A Delsarte–Yudin test of an extended cyclic code of length 16 and dimension 9 over GF(2) as a ground state of 1/r on S¹⁵

N = 512 classical particles lie on the unit sphere in ℝ¹⁶, and r is the chord between two. The energy E sums 1/r over all 130816 pairs, and E₀ is its minimum. The candidate is the sequences of length 15 over GF(2) that obey the linear recurrence with characteristic polynomial z⁹ + z⁷ + z⁶ + z³ + z² + 1, each followed by its sum, with each symbol replaced by ±1 and the whole vector normalized.

Bounds are rounded outwards (lower ones down, upper ones up). Unlike other decimals, differences from a bound (also as percentages) use its printed value, and shares of the slack are rounded so that they add up.

Words that differ in w places have the inner product 1 − (1/8)w. The code is linear, and listing it gives each word's partners as 30 at w = 4, 120 at w = 6, 210 at w = 8, 120 at w = 10, 30 at w = 12, 1 at w = 16.

With t = x·y = 1 − r²/2, a pair has f(t) = 1/(2 − 2t)^(1/2). The zonal polynomials of S¹⁵ are P₁ = t, P₂ = (16t² − 1)/15, P₃ = (6t³ − t)/5, P₄ = (120t⁴ − 36t² + 1)/85, P₅ = (88t⁵ − 40t³ + 3t)/51, P₆ = (704t⁶ − 440t⁴ + 60t² − 1)/323, … Decimals are calculated from unrounded values, and then rounded.
t | partners n | f | P₂ | P₃ | P₄ | P₅
−1 | 1 | 0.5 | 1 | −1 | 1 | −1
−1/2 | 30 | 0.5773503 | 1/5 | −1/20 | −1/170 | 1/68
−1/4 | 120 | 0.6324555 | 0 | 1/32 | −5/544 | −9/2176
0 | 210 | 0.7071068 | −1/15 | 0 | 1/85 | 0
1/4 | 120 | 0.8164966 | 0 | −1/32 | −5/544 | 9/2176
1/2 | 30 | 1 | 1/5 | 1/20 | −1/170 | −1/68
So E/N = ½ Σ n f = 185.0936. The candidate's structure factors S_k = 1 + Σ n P_k are S₁ = 0, S₂ = 0, S₃ = 0, S₄ = 65/34, S₅ = 0, S₆ = 121/68, so it's a 3-design. Any configuration's S_k are sums of squares, and for h = Σ c_k P_k,
2E/N = 512c₀ − h(1) + Σ n (f − h) + Σ_(k≥1) c_k S_k.
A bound needs h ≤ f and c₁, c₂, … ≥ 0.

In an ideal 5-design, the 511 partners would have Σt = −1, Σt² = 31, Σt³ = −1, Σt⁴ = 13/3, Σt⁵ = −1. Gauss quadrature puts them at the roots of 54t³ + 18t² − 7t − 1, that is at −0.5152, −0.1193, 0.3012, with weights 39.65, 291.38, 179.96. Let h touch f nearby. The divided differences of f at −1/2, −1/2, 0, 0, 1/3, 1/3 are
order 0: 0.5773503, 0.5773503, 0.7071068, 0.7071068, 0.8660254, 0.8660254
order 1: 0.1924501, 0.259513, 0.3535534, 0.4767559, 0.6495191
order 2: 0.1341259, 0.1880807, 0.3696074, 0.5182896
order 3: 0.1079097, 0.217832, 0.4460464
order 4: 0.1319068, 0.2738572
order 5: 0.1703405
Newton's products expand as
t + 1/2 = 1/2 + P₁
(t + 1/2)² = 5/16 + P₁ + (15/16) P₂
(t + 1/2)²t = 1/16 + (5/12) P₁ + (15/16) P₂ + (5/6) P₃
(t + 1/2)²t² = 5/192 + (1/6) P₁ + (33/64) P₂ + (5/6) P₃ + (17/24) P₄
(t + 1/2)²t²(t − 1/3) = 1/576 + (1/36) P₁ + (7/64) P₂ + (245/792) P₃ + (17/36) P₄ + (51/88) P₅
So h = 0.7259648 + 0.3982545 P₁ + 0.3135538 P₂ + 0.2525408 P₃ + 0.1738725 P₄ + 0.09872007 P₅. The slack f − h = (t + 1/2)²t²(t − 1/3)² f⁽⁶⁾(ξ)/720 is nonnegative, like every derivative of f. Hence E₀/N ≥ (512c₀ − h(1))/2 ≈ (512 × 0.7259648 − 1.96291)/2, and
184.865 ≤ E₀/N ≤ 185.094.

These bounds differ by 0.229, which is 48% of the 0.474 saved over random positions. Of the slack, 7.9% comes from t = −1, 4.4% from t = −1/4, 1.3% from t = 1/4, 13.5% from t = 1/2 and 72.9% from S₄.

Lower degrees give 180.4 (degree 1, contacts at −0.002), 182.8 (degree 2, contacts at −1, 0.059), 184.67 (degree 3, contacts at −0.262, 0.231) and 184.81 (degree 4, contacts at −1, −0.21, 0.265).